H₆⁵⁺ as a regular hexagon, lowest π state: a lower bound from the local energy of a combination of Slater functions

An electron moves around these fixed nuclei, with positions (x, y, z) in bohr:
  1: charge 1 at (7, 0, 0)
  2: charge 1 at (3.5, 6.06, 0)
  3: charge 1 at (−3.5, 6.06, 0)
  4: charge 1 at (−7, 0, 0)
  5: charge 1 at (−3.5, −6.06, 0)
  6: charge 1 at (3.5, −6.06, 0)
E is the lowest level that is odd in z. In atomic units, without the constant repulsion between the nuclei, H = −∇²/2 + V, where V is the sum over the nuclei of −(charge)/(distance from the nucleus). The lowest such state is χ = z times a positive function, as it has no nodes beyond those that its symmetry forces. Since ∇²χ = 0, ∇²(χf) = χΔf, where Δf = ∇²f + 2∇χ·∇f/χ.
A variational calculation with many Gaussians gives E ≈ −0.6832 (computed). The task is to prove a lower bound without a basis set.

Terms that are alike share a coefficient, and are written as sums:
  Σ is over all the nuclei
  Σ_K is over the pairs (1, 2), (1, 6), (2, 3), (3, 4), (4, 5) and (5, 6), 7.0 apart
  Σ_L is over the pairs (1, 4), (2, 5) and (3, 6), 14 apart
Inside a sum, a is the electron's distance from the first nucleus and b from the second. So |∇a| = 1 and Δa = 4/a, and c = ∇a·∇b is the cosine of the angle between the directions to the two nuclei. Also r² = x² + y² + z².

For a positive function P, which may have cusps but no kink across a surface, the local energy of φ = χP is
  W = Hφ/φ = V − ΔP/(2P).
For any state ψ of this symmetry, integration by parts gives ⟨ψ|H − W|ψ⟩ = ∫|∇ψ − ψ∇φ/φ|²/2 ≥ 0, so E ≥ inf W (Barta's inequality). If P is a linear combination of fixed functions, W ≥ a given bound is one linear constraint on the coefficients for each point, so the best bound comes from linear programs, and needs no integrals. Only a few constraints are active. Adding a multiple of f to P changes W at the rate ((V − W)f − Δf/2)/P. The sum of these rates, weighted by the active constraints' Lagrange multipliers, is the rate at which the best bound starts to change, so it gives the coefficient's sign. The exception is an f that outgrows P far away, as a negative coefficient would then make P negative. Limits are for ε → 0⁺. Where W diverges, the constraint is that its leading coefficient is not negative, and the rates are those of that coefficient. The rates use the printed coefficients. Multipliers and optimized values are only computed. The multipliers add up to 1, apart from those where W diverges, and negligible ones are left out. “Proved” means that P > 0 and W ≥ the bound were verified for all configurations by interval arithmetic on boxes, with 1/r as a coordinate far away, and with each pole bounded through its coefficient. Proved bounds are rounded down, and the gaps and their percentages come from the bounds and E as printed.

Far away, W tends to −k²/2 if P falls off as exp(−kr), so the bound can only approach E if k ≤ √(−2E) ≈ 1.17. Start with equal orbitals on all the nuclei, P = Σ(exp(−a)). At a nucleus, W has a pole with coefficient 2/P minus the charge. For one nucleus of each kind:
  nucleus 1: P ≈ 1.002, coefficient 0.996
No pole is negative, and E ≥ −1.08 is proved, which leaves a gap of 0.40 to the computed E. W is lowest at (0, 0, 0), 7.0 from nuclei 1, 2, 3, 4, 5 and 6, which is constraint (1).

Each new term comes from a scan of simple ones, with exponents and constants sized from the variational calculation. Every candidate in turn is added, with all the coefficients roughly optimized, and is set aside if that fails or makes them very large. One of the rest is picked by how close its bound comes to the computed E, with a penalty for a long formula. The other candidates shown are sampled afterwards, favouring those that gain, but leaving out any that beat it or nearly tie. Pairs of the candidates shown are tried too, though some may be skipped. A pair is kept only if it looks clearly better than those tried that include the term picked and have no tiny coefficient. The search also tries dropping a term that it added earlier. These tries are reported only when they are adopted.

Round 1. About 45 candidates are tried for a term βf, including these:
  f = Σ_L((a² − b²) exp(−1.5a) + (b² − a²) exp(−1.5b)), Δf = Σ_L((−12a + 6b²/a + 2.25a² − 2.25b² + 6bc) exp(−1.5a) + (6a²/b − 12b − 2.25a² + 6ac + 2.25b²) exp(−1.5b)).
  f = Σ_L((a + b)² exp(−0.5a − 0.5b)), Δf = Σ_L((8(a + b)/a − 2(a + b)²/a + 8(a + b)/b − 2(a + b)²/b + 4(1 + c) − 4(1 + c)(a + b) + 0.5(1 + c)(a + b)²) exp(−0.5a − 0.5b)). It outgrows P far away, so β ≥ 0.
  f = Σ(a exp(−a)), Δf = Σ((4/a − 6 + a) exp(−a)). It outgrows P far away, so β ≥ 0.
  f = Σ_L(exp(−a − 0.5b) + exp(−0.5a − b)), Δf = Σ_L((−4/a − 2/b + 1.25 + c) exp(−a − 0.5b) + (−2/a − 4/b + 1.25 + c) exp(−0.5a − b)).
  f = Σ_L(b² exp(−a) + a² exp(−b)), Δf = Σ_L((10 − 4b²/a + b² − 4bc) exp(−a) + (10 − 4a²/b + a² − 4ac) exp(−b)). It outgrows P far away, so β ≥ 0.
  f = exp(−√(50 + r²)), Δf = (r²/(50 + r²) + r²/((50 + r²)√(50 + r²)) − 5/√(50 + r²)) exp(−√(50 + r²)).
  f = Σ(exp(−1.5a)), Δf = Σ((2.25 − 6/a) exp(−1.5a)).
With all the coefficients optimized again:
  f | rate at (1) | best β | bound
  Σ_L((a² − b²) exp(−1.5a) + (b² − a²) exp(−1.5b)) | 1.3 | no gain (meaning under about 1% of what is left to gain)
  Σ_L((a + b)² exp(−0.5a − 0.5b)) | 41 | 2.9 | −0.80
  Σ(a exp(−a)) | 0.71 | 0.50 | −0.99
  Σ_L(exp(−a − 0.5b) + exp(−0.5a − b)) | 0.016 | 56 | −0.91
  Σ_L(b² exp(−a) + a² exp(−b)) | −19 | no gain
  exp(−√(50 + r²)) | 0.088 | 160 | −0.89
  Σ(exp(−1.5a)) | −0.015 | −0.50 | −1.06
Keep Σ_L((a + b)² exp(−0.5a − 0.5b)), so that P = Σ(exp(−a)) + β Σ_L((a + b)² exp(−0.5a − 0.5b)).
With β = 3, E ≥ −0.802 is proved, which leaves a gap of 0.12.
At the optimum, the active constraint is:
  (1) (5.9, 2.7, 0), 2.9 from nucleus 1: multiplier 1

Round 2. About 45 candidates are tried for a term γf, including these:
  f = Σ_K(ab exp(−0.75a − 0.75b)), Δf = Σ_K((4a/b + 4b/a − 1.5a(3 + c) − 1.5b(3 + c) + 2c + 1.125ab(1 + c)) exp(−0.75a − 0.75b)).
  f = z² exp(−√(20 + r²))/(20 + r²), Δf = (6/(20 + r²) − 9z²/((20 + r²)√(20 + r²)) − 18z²/(20 + r²)² + r²z²/(20 + r²)² + 5r²z²/((20 + r²)²√(20 + r²)) + 8r²z²/(20 + r²)³) exp(−√(20 + r²)).
  f = Σ_K(b² exp(−a) + a² exp(−b)), Δf = Σ_K((10 − 4b²/a + b² − 4bc) exp(−a) + (10 − 4a²/b + a² − 4ac) exp(−b)).
  f = Σ_L(ab exp(−0.75a − 0.75b)), Δf = Σ_L((4a/b + 4b/a − 1.5a(3 + c) − 1.5b(3 + c) + 2c + 1.125ab(1 + c)) exp(−0.75a − 0.75b)).
With all the coefficients optimized again:
  f | rate at (1) | best γ | bound
  Σ_K(ab exp(−0.75a − 0.75b)) | 0.047 | 3.9 | −0.729
  z² exp(−√(20 + r²))/(20 + r²) | −0.000032 | −250 | −0.795
  Σ_K(b² exp(−a) + a² exp(−b)) | −0.47 | −0.0048 | −0.799
  Σ_L(ab exp(−0.75a − 0.75b)) | −0.000031 | −210 | −0.796
Keep Σ_K(ab exp(−0.75a − 0.75b)), so that P = Σ(exp(−a)) + β Σ_L((a + b)² exp(−0.5a − 0.5b)) + γ Σ_K(ab exp(−0.75a − 0.75b)).
With γ = 3.9 and β = 0.88, E ≥ −0.73 is proved, which leaves a gap of 0.047.
At the optimum, the active constraints are:
  (1) (3.8, 0, 0), 3.2 from nucleus 1: multiplier 0.71
  (2) (11.7, 6.8, 0), 8.2 from nucleus 2: multiplier 0.19
  (3) (5.4, 0, 0), 1.6 from nucleus 1: multiplier 0.1

Round 3. About 45 candidates are tried for a term δf, including these:
  f = Σ_K(exp(−0.5a − 0.5b)), Δf = Σ_K((−2/a − 2/b + 0.5 + 0.5c) exp(−0.5a − 0.5b)).
  f = Σ_L(exp(−a − 0.5b) + exp(−0.5a − b)).
  f = Σ(a² exp(−1.5a)), Δf = Σ((10 − 12a + 2.25a²) exp(−1.5a)).
  f = Σ_L(ab exp(−0.75a − 0.75b)).
  f = Σ_L(ab exp(−0.5a − 0.5b)), Δf = Σ_L((4a/b + 4b/a − 3a − 3b + 2c + 0.5ab − ac − bc + 0.5abc) exp(−0.5a − 0.5b)).
With all the coefficients optimized again:
  f | rates at (1), (2), (3) | weighted sum | best δ | bound
  Σ_K(exp(−0.5a − 0.5b)) | 0.00020, 0.0074, 0.0069 | 0.0022 | 8.5 | −0.728
  Σ_L(exp(−a − 0.5b) + exp(−0.5a − b)) | 0.00012, −0.0000042, 0.00043 | 0.00013 | 110 | −0.721
  Σ(a² exp(−1.5a)) | −0.00060, −0.042, 0.061 | −0.0023 | no gain
  Σ_L(ab exp(−0.75a − 0.75b)) | 0.00033, −0.000027, −0.00037 | 0.00019 | 5.8 | −0.728
  Σ_L(ab exp(−0.5a − 0.5b)) | −0.0050, 0.0091, −0.029 | −0.0047 | −6.4 | −0.715
Keep Σ_L(ab exp(−0.5a − 0.5b)), so that P = Σ(exp(−a)) + β Σ_L((a + b)² exp(−0.5a − 0.5b)) + γ Σ_K(ab exp(−0.75a − 0.75b)) + δ Σ_L(ab exp(−0.5a − 0.5b)).
With δ = −6, γ = 1.7 and β = 2.6, E ≥ −0.715 is proved, which leaves a gap of 0.032.
At the optimum, the active constraints are:
  (1) (6.33, 7.72, 3.01), 4.5 from nucleus 2: multiplier 0.59
  (2) (3.2, 1.8, 0), 4.2 from nucleus 1: multiplier 0.41

Round 4. So far k = 1. Try other values in P = Σ(exp(−ka)) + β Σ_L((a + b)² exp(−0.5ka − 0.5kb)) + γ Σ_K(ab exp(−0.75a − 0.75b)) + δ Σ_L(ab exp(−0.5ka − 0.5kb)), optimizing the coefficients for each:
  k = 0.84: −0.747
  k = 0.93: −0.723
  k = 1: −0.715
  k = 1.1: −0.755
So k stays at 1.

Round 5. About 40 candidates are tried for a term ηf, including these:
  f = Σ_L(exp(−b)/(10 + a) + exp(−a)/(10 + b)), Δf = Σ_L((−4/(a(10 + b)) + 1/(10 + b) − 4/(b(10 + b)²) + 2c/(10 + b)² + 2/(10 + b)³) exp(−a) + (−4/(b(10 + a)) + 1/(10 + a) − 4/(a(10 + a)²) + 2c/(10 + a)² + 2/(10 + a)³) exp(−b)).
  f = z² exp(−1.5√(20 + r²)), Δf = (6 + 2.25r²z²/(20 + r²) + 1.5r²z²/((20 + r²)√(20 + r²)) − 13.5z²/√(20 + r²)) exp(−1.5√(20 + r²)).
  f = Σ(a exp(−a)).
  f = Σ_K((a − b) exp(−a) + (b − a) exp(−b)), Δf = Σ_K((4/a − 4/b − 6 + 4b/a + a − b + 2c) exp(−a) + (−4/a + 4/b − 6 + 4a/b − a + b + 2c) exp(−b)).
  f = Σ_K(exp(−0.5a − 0.5b)/(a + b)), Δf = Σ_K((−2/(a(a + b)) − 2/(b(a + b)) + 0.5(1 + c)/(a + b) − 4/(a(a + b)²) − 4/(b(a + b)²) + 2(1 + c)/(a + b)² + 4(1 + c)/(a + b)³) exp(−0.5a − 0.5b)).
  f = Σ_L(exp(−0.8a − 0.2b) + exp(−0.2a − 0.8b)), Δf = Σ_L((−3.2/a − 0.8/b + 0.04(17 + 8c)) exp(−0.8a − 0.2b) + (−0.8/a − 3.2/b + 0.04(17 + 8c)) exp(−0.2a − 0.8b)).
With all the coefficients optimized again:
  f | rates at (1), (2) | weighted sum | best η | bound
  Σ_L(exp(−b)/(10 + a) + exp(−a)/(10 + b)) | 0.0000070, −0.00047 | −0.00019 | −21 | −0.707
  z² exp(−1.5√(20 + r²)) | −0.0000061, −0.00086 | −0.00036 | −15 | −0.712
  Σ(a exp(−a)) | 0.20, −0.026 | 0.11 | 0.26 | −0.708
  Σ_K((a − b) exp(−a) + (b − a) exp(−b)) | −0.043, 0.12 | 0.024 | 0.034 | −0.714
  Σ_K(exp(−0.5a − 0.5b)/(a + b)) | −0.00031, 0.00017 | −0.00011 | −8.3 | −0.714
  Σ_L(exp(−0.8a − 0.2b) + exp(−0.2a − 0.8b)) | −0.00022, −0.00028 | −0.00024 | −6.6 | −0.714
Keep Σ_L(exp(−b)/(10 + a) + exp(−a)/(10 + b)), so that P = Σ(exp(−a)) + β Σ_L((a + b)² exp(−0.5a − 0.5b)) + γ Σ_K(ab exp(−0.75a − 0.75b)) + δ Σ_L(ab exp(−0.5a − 0.5b)) + η Σ_L(exp(−b)/(10 + a) + exp(−a)/(10 + b)).
With η = −20.7, δ = −3.8, γ = 0.5 and β = 1.37, E ≥ −0.708 is proved, which leaves a gap of 0.025.
At the optimum, the active constraints are:
  (1) (2.5, 1.5, 0), 4.7 from nuclei 1 and 2: multiplier 0.69
  (2) (8, 1.2, 3.2), 3.6 from nucleus 1: multiplier 0.14
  (3) (6.35, 1.71, 0), 1.8 from nucleus 1: multiplier 0.11
  (4) (0, 0, 0), 7.0 from nuclei 1, 2, 3, 4, 5 and 6: multiplier 0.06

Round 6. About 35 candidates are tried for a term ζf, including these:
  f = r² exp(−√(20 + r²)), Δf = (10 + r⁴/(20 + r²) + r⁴/((20 + r²)√(20 + r²)) − 9r²/√(20 + r²)) exp(−√(20 + r²)).
  f = Σ_K(b² exp(−a) + a² exp(−b)).
  f = r² exp(−√(50 + r²)), Δf = (10 + r⁴/(50 + r²) + r⁴/((50 + r²)√(50 + r²)) − 9r²/√(50 + r²)) exp(−√(50 + r²)).
  f = Σ_K((a + b)² exp(−0.5a − 0.5b)), Δf = Σ_K((8(a + b)/a − 2(a + b)²/a + 8(a + b)/b − 2(a + b)²/b + 4(1 + c) − 4(1 + c)(a + b) + 0.5(1 + c)(a + b)²) exp(−0.5a − 0.5b)).
  f = Σ_L(ab exp(−0.75a − 0.75b)).
  f = Σ(a² exp(−a)), Δf = Σ((10 − 8a + a²) exp(−a)).
With all the coefficients optimized again:
  f | rates at (1), (2), (3), (4) | weighted sum | best ζ | bound
  r² exp(−√(20 + r²)) | −0.020, −0.0079, −0.026, −0.25 | −0.033 | −0.46 | −0.6997
  Σ_K(b² exp(−a) + a² exp(−b)) | −2.2, 7.7, 7.2, −0.76 | 0.31 | no gain
  r² exp(−√(50 + r²)) | −0.0048, −0.00066, −0.0044, −0.019 | −0.0050 | −0.55 | −0.7026
  Σ_K((a + b)² exp(−0.5a − 0.5b)) | −0.43, 1.7, −1.3, −0.58 | −0.24 | no gain
  Σ_L(ab exp(−0.75a − 0.75b)) | 0.0014, −0.00027, −0.00056, 0.0038 | 0.0011 | 2.7 | −0.7037
  Σ(a² exp(−a)) | −0.196, 1.60, −0.871, −0.214 | −0.020 | no gain
Keep r² exp(−√(20 + r²)), so that P = Σ(exp(−a)) + β Σ_L((a + b)² exp(−0.5a − 0.5b)) + γ Σ_K(ab exp(−0.75a − 0.75b)) + δ Σ_L(ab exp(−0.5a − 0.5b)) + η Σ_L(exp(−b)/(10 + a) + exp(−a)/(10 + b)) + ζr² exp(−√(20 + r²)).
With ζ = −0.4, η = −22.7, δ = −2.4, γ = 0.2 and β = 0.817, E ≥ −0.7004 is proved, which leaves a gap of 0.017.

Round 7. About 35 candidates are tried for a term κf, including these:
  f = z² exp(−1.5√(20 + r²)).
  f = Σ_K(ab exp(−0.5a − 0.5b)), Δf = Σ_K((4a/b + 4b/a − 3a − 3b + 2c + 0.5ab − ac − bc + 0.5abc) exp(−0.5a − 0.5b)).
  f = exp(−1.5√(20 + r²)), Δf = (2.25r²/(20 + r²) + 1.5r²/((20 + r²)√(20 + r²)) − 7.5/√(20 + r²)) exp(−1.5√(20 + r²)).
  f = Σ_L(ab exp(−0.75a − 0.75b)).
  f = Σ_L(exp(−a − 0.5b) + exp(−0.5a − b)).
With all the coefficients optimized again:
  f | best κ | bound
  z² exp(−1.5√(20 + r²)) | no gain
  Σ_K(ab exp(−0.5a − 0.5b)) | 0.0019 | −0.6980
  exp(−1.5√(20 + r²)) | −150 | −0.6970
  Σ_L(ab exp(−0.75a − 0.75b)) | no gain
  Σ_L(exp(−a − 0.5b) + exp(−0.5a − b)) | 28 | −0.6974
Some of their pairs, including the one that looked best, as κf + νg:
  f | g | best κ, ν | bound
  exp(−1.5√(20 + r²)) | Σ_L(ab exp(−0.75a − 0.75b)) | −140, −0.89 | −0.6970
  exp(−1.5√(20 + r²)) | Σ_L(exp(−a − 0.5b) + exp(−0.5a − b)) | −54, 25 | −0.6959
  Σ_K(ab exp(−0.5a − 0.5b)) | Σ_L(ab exp(−0.75a − 0.75b)) | 0.033, 14 | −0.6925
Keep Σ_K(ab exp(−0.5a − 0.5b)) and Σ_L(ab exp(−0.75a − 0.75b)), so that P = Σ(exp(−a)) + β Σ_L((a + b)² exp(−0.5a − 0.5b)) + γ Σ_K(ab exp(−0.75a − 0.75b)) + δ Σ_L(ab exp(−0.5a − 0.5b)) + η Σ_L(exp(−b)/(10 + a) + exp(−a)/(10 + b)) + ζr² exp(−√(20 + r²)) + κ Σ_K(ab exp(−0.5a − 0.5b)) + ν Σ_L(ab exp(−0.75a − 0.75b)).
With ν = 10, κ = 0.02, ζ = 0, η = −21.9, δ = −3.4, γ = 0.28 and β = 0.974, E ≥ −0.693 is proved, which leaves a gap of 0.0098.

In all, P = Σ(exp(−a)) + 0.974 Σ_L((a + b)² exp(−0.5a − 0.5b)) + 0.28 Σ_K(ab exp(−0.75a − 0.75b)) − 3.4 Σ_L(ab exp(−0.5a − 0.5b)) − 21.9 Σ_L(exp(−b)/(10 + a) + exp(−a)/(10 + b)) + 0.02 Σ_K(ab exp(−0.5a − 0.5b)) + 10 Σ_L(ab exp(−0.75a − 0.75b))
gives E ≥ −0.693. The gap is 1.4% of the binding energy, −E.